Consistent marginals for the spin-(½, 1, ½) Heisenberg double comb

Each cell n ∈ ℤ has spins aₙ, bₙ and cₙ of lengths ½, 1 and ½ (ħ = 1), and

H = Σₙ [bₙ·bₙ₊₁ + aₙ·bₙ + bₙ·cₙ].

Bound the ground-state energy per cell, e, by requiring a cluster's density matrix to look translation invariant.

Gaps and percentages come from the printed, rounded numbers.

On the consecutive sites a₁, b₁, c₁, a₂, b₂, c₂, a₃, b₃ (written a₁…b₃), sharing each term equally among its copies gives

K = (1/2) (b₁·b₂ + b₂·b₃ + b₁·c₁ + b₂·c₂) + (1/3) (a₁·b₁ + a₂·b₂ + a₃·b₃),

whose translates add up to H. The lowest sectors of K begin at −2.832 for total spin ½ (43 multiplets), −2.607 for 3/2 (59) and −2.181 for 5/2 (46). So e ≥ −2.832 (bounds are verified and rounded outwards). Averaged over translations, the true state has the same reduced density matrix (marginal) on a₁…b₂ and a₂…b₃, and minimizing ⟨K⟩ under that condition raises the bound to −2.730. To see what matters, each row below requires one more operator to have the same mean on all its copies in the cluster. Each was picked for its gain and simplicity, from up to 13 tried at that step.

operator | copies' means in the previous optimal density matrix | e ≥ | part of the full gain so far
aₙ·bₙ | −0.82, −0.60, −0.92 | −2.780 | 51%
bₙ·cₙ | −0.91, −0.67 | −2.732 | 98%

The multipliers of these conditions add terms that cancel between translates. Rounded, they give the certificate

K′ = 0.5 b₁·b₂ + 0.5 b₂·b₃ + 0.1 a₁·b₁ + 0.9 a₂·b₂ + 0.1 b₁·c₁ + 0.9 b₂·c₂.

The cluster also holds a₃, which this operator leaves free but the sectors count. The lowest sectors of K′ begin at −2.732 for total spin ½, −2.732 for 3/2 and −2.645 for 5/2. So e ≥ −2.732. The full −2.730 uses all the conditions, in a separate certificate.

Matrix-product states of bond dimension χ give e ≤ −2.515 (χ = 2), −2.574 (χ = 4), −2.606 (χ = 8), −2.612 (χ = 16) and −2.615 (χ = 32). The best product state found has −2.000, so the correlation energy is about 0.615. The table's three lower bounds impose no condition, equal means for the terms of H, and equal marginals. The gap from the third to −2.615 is given relative to the correlation energy.

best cluster tried of each length | states | no condition | terms of H | marginals | gap | time
b₁…b₂ | 36 | −3.415 | −3.415 | −3.415 | 130% | 0.3 s
a₁…b₂ | 72 | −3.083 | −3 | −3 | 63% | 0.09 s
a₁…c₂ | 144 | −3 | −3 | −3 | 63% | 0.09 s
b₁…b₃ | 432 | −2.859 | −2.737 | −2.735 | 20% | 0.1 s
a₁…b₃ | 864 | −2.832 | −2.731 | −2.730 | 19% | 0.2 s
b₁…a₄ | 1728 | −2.832 | −2.731 | −2.697 | 13% | 0.8 s
a₁…a₄ | 3456 | −2.805 | −2.730 | −2.688 | 12% | 2 s

Hence −2.688 ≤ e ≤ −2.615. The lower bound comes from the marginals on a₁…a₄, by a separate certificate that is not printed. On a₁…a₄, operators outside H close 37% of the gap left at −2.730.

uncertified mean | optimum on 8 spins | on 10 | trial state
bₙ·bₙ₊₁ | −1.168 | −1.135 | −1.040
aₙ·bₙ | −0.781 | −0.781 | −0.788
bₙ·cₙ | −0.781 | −0.771 | −0.788

The optimum has entropy 1.00 bits on a₁…b₃ but 2.02 on a₁…b₂, a drop that no translation-invariant state can have. On a₁…a₄ the drop is 1.0 bits.